First hole band in a continuum model of twisted bilayer WSe₂ at 3.7°, with a 2 meV bias

Take a moiré period of 5.1 nm and a mass of 0.43 mₑ, rounded so that a wave p = (h, j), in reciprocal vectors 60° apart, costs 179|p|² = 179(h² + hj + j²) meV. Summing over g = (1, 0), (−1, 1), (0, −1), and with illustrative couplings, one valley's holes see −30 Σ cos(g·r + 90°) + 1 in layer 1 and −30 Σ cos(g·r − 90°) − 1 in layer 2. Tunnelling out of layer 2 multiplies by −9 Σ exp(iq·r), over q = (−1/3, −1/3), (2/3, −1/3), (−1/3, 2/3). Bloch vector k has p = k + G + K in layer 1 and k + G − K in layer 2, with K = (1/3, 1/3). G is any reciprocal vector. With bands E₁(k) ≤ E₂(k) ≤ …, bound the first one's width W and the gap Δ = min E₂ − max E₁, and test whether the band is topological.

Bounds not marked as approximate are rounded outwards (lower ones down, upper ones up), scaled squared distances up and margins down. Percentages and bounds on W and Δ come from the printed numbers.

The potential is at least −79 and the tunnelling at most 27 in norm, so H ≥ 179|p|² − 106. Using that on the waves beyond a cutoff, in the Schur complement, gives a lower matrix to set against Ritz's. At Γ and ±K, combine each wave with its turns by 120°, which takes (1, 0) to (−1, 1), and by 240°, weighted by 1, ωᵐ and ω²ᵐ, with ω = exp(2πi/3). H conserves this rotation index m, and the waves with |p|² ≤ 1/3 give these small matrices:

k | m | layer: diagonal entry | size of coupling | lowest level ≤ | with more waves
Γ | 0 | 1: 179/3 + 1 − 30 cos 90° = 182/3; 2: 179/3 − 1 − 30 cos 90° = 176/3 | 18 | 41.7 | [40.1, 40.2]
Γ | 1 | 1: 179/3 + 1 − 30 cos 210° ≈ 86.65; 2: 179/3 − 1 − 30 cos 210° ≈ 84.65 | 9 | 76.6 | [68.3, 68.4]
Γ | 2 | 1: 179/3 + 1 − 30 cos 330° ≈ 34.69; 2: 179/3 − 1 − 30 cos 330° ≈ 32.69 | 9 | 24.7 | [22.0, 22.1]
K | 0 | 1: 179/3 + 1 − 30 cos 90° = 182/3; 2: −1 | 9√3 | −4.7 | [−11.7, −11.6]
K | 1 | 1: 179/3 + 1 − 30 cos 330° ≈ 34.69 | – | 34.7 | [29.2, 29.3]
K | 2 | 1: 179/3 + 1 − 30 cos 210° ≈ 86.65 | – | 86.7 | [79.0, 79.1]
−K | 0 | 1: 1; 2: 179/3 − 1 − 30 cos 90° = 176/3 | 9√3 | −2.9 | [−9.9, −9.8]
−K | 1 | 2: 179/3 − 1 − 30 cos 330° ≈ 32.69 | – | 32.7 | [27.2, 27.3]
−K | 2 | 2: 179/3 − 1 − 30 cos 210° ≈ 84.65 | – | 84.7 | [77.1, 77.2]

In the whole zone |k| ≤ 1/√3, and one lower matrix serves for all levels below 37 if the omitted waves lie higher:

waves | omitted waves at least | upper − lower for E₁ and E₂ at the corners
24 | 179(√(13/3) − 1/√3)² − 106 ≈ 299 | up to about 0.65
42 | 179(√(19/3) − 1/√3)² − 106 ≈ 567 | up to about 0.0088

The rotations and a mirror with complex conjugation leave 1/6 of the zone, a triangle with corners Γ = (0, 0), K′ = (2/3, −1/3) and K = (1/3, 1/3) (K′ is equivalent to −K). Cut it into cells, and let μ ≤ E₁ be the lower matrix's least eigenvalue. For any point c, μ − 179|k − c|² is concave in k, so its least value at the corners bounds the whole cell. With rounded entries, four triangles give E₁ ≥ −17.2:

corners | μ there | c | 179 × squared distance to c | least difference
Γ, (1/3, −1/6), (1/6, 1/6) | 22.0, 2.1, 0.6 | (0.24, 0.02) | 11.3, 4.7, 2.9 | −2.6
(1/6, 1/6), (1/3, −1/6), K | 0.6, 2.1, −11.7 | (0.33, 0.16) | 4.6, 19.0, 5.5 | −17.2
(1/3, −1/6), (1/2, 0), K | 2.1, −3.1, −11.7 | (0.33, 0.16) | 19.0, 4.9, 5.5 | −17.2
(1/3, −1/6), K′, (1/2, 0) | 2.1, −9.9, −3.1 | (0.62, −0.24) | 12.0, 1.2, 7.8 | −11.1

From above, freeze each cell's lowest state at its centre. Its energy is convex in k, so the corners prove E₁ ≤ 28.7:

corners | frozen state's energy there
Γ, (1/6, −1/12), (1/6, 1/6) | 28.7, 19.3, 7.9
(1/6, −1/12), (1/3, −1/6), (1/6, 1/6) | 16.7, 7.9, 12.8
(1/6, 1/6), (1/3, −1/6), K | 1.3, 24.3, −7.7
(1/3, −1/6), K′, K | 6.0, 1.0, 25.7

E₂ is bounded from below like E₁, after adding to the lower matrix a large multiple of the projector on the centre's lowest state, which has rank one. Conversely, E₁ ≤ −11.626 at K, E₁ ≥ 22.027 at Γ and E₂ ≤ 11.176 at about (0.505, −0.010), found by the bisection below, so Δ ≤ −10.851 and W ≥ 33.653. The slack is the distance to that, as a share of it. Now bisect the worst cell repeatedly, each half keeping its parent's bound if that is better. Here the corner values and distances aren't rounded.

triangles, at most | min E₁ ≥ | max E₁ ≤ | min E₂ ≥ | W ≤ | slack | time
4 | −17.0 | 28.7 | 6.7 | 45.7 | 36% | 0.1 s
16 | −11.634 | 22.042 | 9.969 | 33.676 | 0.068% | 0.4 s
64 | −11.634 | 22.042 | 11.168 | 33.676 | 0.068% | 1.1 s

So 33.653 ≤ W ≤ 33.676 and −10.874 ≤ Δ ≤ −10.851 meV. The bands overlap in energy, so these bounds don't show that band 1 is separate, or decide its Chern number.

As the bias (half of which is added to layer 1, and half taken from the last layer) varies from its 2 meV, these are the lowest state's m and the least margin by which it lies below the next:

bias | Γ | K | −K
0 | 2, by 13 | 0, by 38 | 0, by 38
5 | 2, by 14 | 0, by 43 | 0, by 34
15 | 2, by 19 | 0, by 53 | 0, by 24
40 | 2, by 23 | 0, by 77 | 0, by 2.7
80 | 2, by 26 | 0, by 116 | 1, by 19

So bands 1 and 2 touch at −K between 40 and 80.